Weighted clusters for the spin-1/2 Heisenberg model on the line graph of the sodalite net, J = (1, 1)

Spins 1/2 sit on the infinite line graph of the sodalite net (a site on each of its bonds, with two sites joined if those bonds meet). Its 3D cell has twelve sites (A1 to A12), and A6(1,0,0) is A6 shifted by (1,0,0) cells. Each cell's 36 bonds form two symmetry classes:
class 1, J₁ = 1: A1–A3, A1–A5, A1–A6, A1–A10, A2–A3, A2–A7, A2–A10, A2–A11, A3–A6(1,0,0), A3–A7(0,−1,0), A4–A7, A4–A8, A4–A9, A4–A11, A5–A9(0,−1,0), A5–A10(0,0,1), A5–A12, A6–A8(−1,−1,−1), A6–A12, A7–A8(0,0,−1), A8–A12, A9–A11(−1,0,0), A9–A12, A10–A11(−1,−1,−1) (making a connected net)
class 2, J₂ = 1: A1–A2, A1–A12, A2–A4, A3–A8(0,−1,−1), A3–A10, A4–A12, A5–A6, A5–A11(−1,−1,0), A6–A7(−1,−1,0), A7–A11, A8–A9, A9–A10(0,1,1) (making squares)
H = Σ J Sᵢ·Sⱼ counts each bond once, with ħ = 1. Bound the ground-state energy per site, e.

Bounds are rounded outwards (lower ones down, upper ones up), and a tiny safety margin can shift even round values. Gaps and percentages come from the printed numbers.

Let c₁, c₂ be the means of ⟨S·S⟩ over each class. Then e = 2c₁ + c₂. Adding angular momenta shows 2c₁ + c₂ ≥ −3/4 on a triangle (A1, A2, A10). Multiplying by 1 gives e ≥ −0.7500.

Any state bounds e from above. These repeat a unit along the given cell vectors, perhaps with commuting or disjoint gates on top, so that interval arithmetic can evaluate them on the infinite lattice.
optimized unit | repeated by | e ≤
twelve unentangled spins | (1,0,0) (0,1,0) (0,0,1) | −0.25 + 10⁻⁶
twelve spins with 36 commuting gates exp(−iθSᶻSᶻ), one a bond, in local axes | (1,0,0) (0,1,0) (0,0,1) | −0.4331
one 12-site cluster | (1,0,0) (0,1,0) (0,0,1) | −0.4197
one 12-site cluster joined by two 4-site gates | (1,0,0) (0,1,0) (0,0,1) | −0.4954

For Anderson's cluster bound, spread one cell's total couplings, 24 for c₁ and 12 for c₂, over the matching terms in a cluster, to make an operator W. Averaged over its symmetry copies, ⟨W⟩ = 12e in the ground state, so e ≥ λ/12 for its lowest eigenvalue λ. The weights can be tuned, and other terms added with weights that cancel over equivalent places, since neither changes that average. These are six of 50 clusters tried with tuned weights, each the best trade-off of bound and simplicity in its size range, except III, picked as a weaker contrast:
I, a triangle: A1, A2, A10
II, A1 with its six neighbours and one further site: A1, A2, A12, A4, A3, A5, A6, A10
III, a class-2 bond with six of its eight neighbours: A1, A2, A4, A12, A5, A6, A7, A11
IV, A1 with its six neighbours and four further sites: A1, A2, A12, A3, A5, A6, A10, A7, A8, A9, A11
V, a class-2 square with its eight neighbours: A1, A2, A4, A12, A3, A5, A6, A7, A8, A9, A10, A11
VI, a tetrahedron with its twelve neighbours: A1, A2, A3, A10, A4, A12, A8(0,−1,−1), A9(0,−1,−1), A5, A6, A7, A11, A5(0,0,−1), A6(1,0,0), A7(0,−1,0), A11(−1,−1,−1)

The table has certified lower bounds on e, with the number of free weights in brackets. The gap is from a row's best bound to the best trial state's energy, relative to that energy's magnitude, 0.4954.
cluster | sites | bonds by class | equal weights | tuned weights | added pair terms | added four-site terms | gap | seconds
I | 3 | 2+1 | −0.7501 | none free | none free | not run | 51% | <0.1
II | 8 | 8+6 | −0.7610 | −0.5626 (3) | −0.5626 (5) | −0.5625 (15) | 14% | 0.4
III | 8 | 8+6 | −0.8590 | −0.7501 (2) | none free | −0.7501 (3) | 51% | 0.5
IV | 11 | 12+6 | −0.6667 | −0.5626 (4) | −0.5626 (10) | −0.5622 (160) | 13% | 41
V | 12 | 16+8 | −0.6251 | −0.5622 (1) | none free | none free | 13% | 0.5
VI | 16 | 20+12 | −0.6864 | −0.5600 (5) | −0.5600 (7) | not run | 13% | 22
On VI, tuned weights close 66% of the gap from −0.6864 and added pair terms none.

Number the sites of II from 1 to 8. Each row's terms share its weight evenly.
for | terms | equal weight | mean in a ground state of that W | tuned weight
c₁ | 1–5, 1–6, 1–7, 1–8 | 12 | −0.354 | 18
c₁ | 2–5, 2–8, 3–6, 3–7 | 12 | −0.449 | 6
c₂ | 1–2, 1–3 | 4 | 0.189 | 9
c₂ | 2–4, 3–4 | 4 | −0.311 | 0
c₂ | 5–8, 6–7 | 4 | 0.250 | 3
Equal weights let c₂ be −0.311 on 2–4 but 0.250 on the equivalent 5–8. Tuning gives these two terms the weights 0 and 1.5, and both means become −0.187 in a mixture of the tuned W's lowest states. For total Sᶻ = 1, 2, 3, 4, W's lowest levels are −6.7500, −6.7500, −6.7500, 9.0000, and no other sector goes below the least of them. With these rounded weights, interval Cholesky factorization proves W ≥ −6.7501, so e ≥ −0.5626.

The best lower bound is the table's entry for VI with tuned weights, whose certificate isn't printed. So −0.5600 ≤ e ≤ −0.4954, which is 0.2454 to 0.3100 below the unentangled state's −0.25. Diagonalizing 12 sites with periods (1,0,0) (0,1,0) (0,0,1) gives an uncertified −0.5372.
uncertified mean | optimum of cluster VI | best trial state | difference × coefficient in e
c₁ | −0.1875 | −0.0050 | 0.3650
c₂ | −0.1850 | −0.4855 | −0.3005
The last column adds up to 0.0645, which differs from cluster VI's gap of 0.0646 owing to rounding.

Retuning cluster V, without added terms, at other values of J₂ gives these bounds, beside its uncertified means:
J₂ | e ≥ | c₁ | c₂
0.25 | −0.6529 | −0.35 | 0.20
0.5 | −0.6063 | −0.35 | 0.17
0.75 | −0.5686 | −0.33 | 0.12
1.25 | −0.6547 | −0.05 | −0.44
1.5 | −0.7706 | −0.03 | −0.48
2 | −1.0133 | −0.02 | −0.49
Used as a trial state at another J₂, the original ground state has energy e + (c₂)(J₂ − 1), which can't be below that row's bound. Since e ≤ −0.4954, J₂ = 2 gives c₂ ≥ (−1.0133 + 0.4954)/1 ≥ −0.518 and J₂ = 0.25 gives c₂ ≤ (−0.6529 + 0.4954)/(−0.75) ≤ 0.210.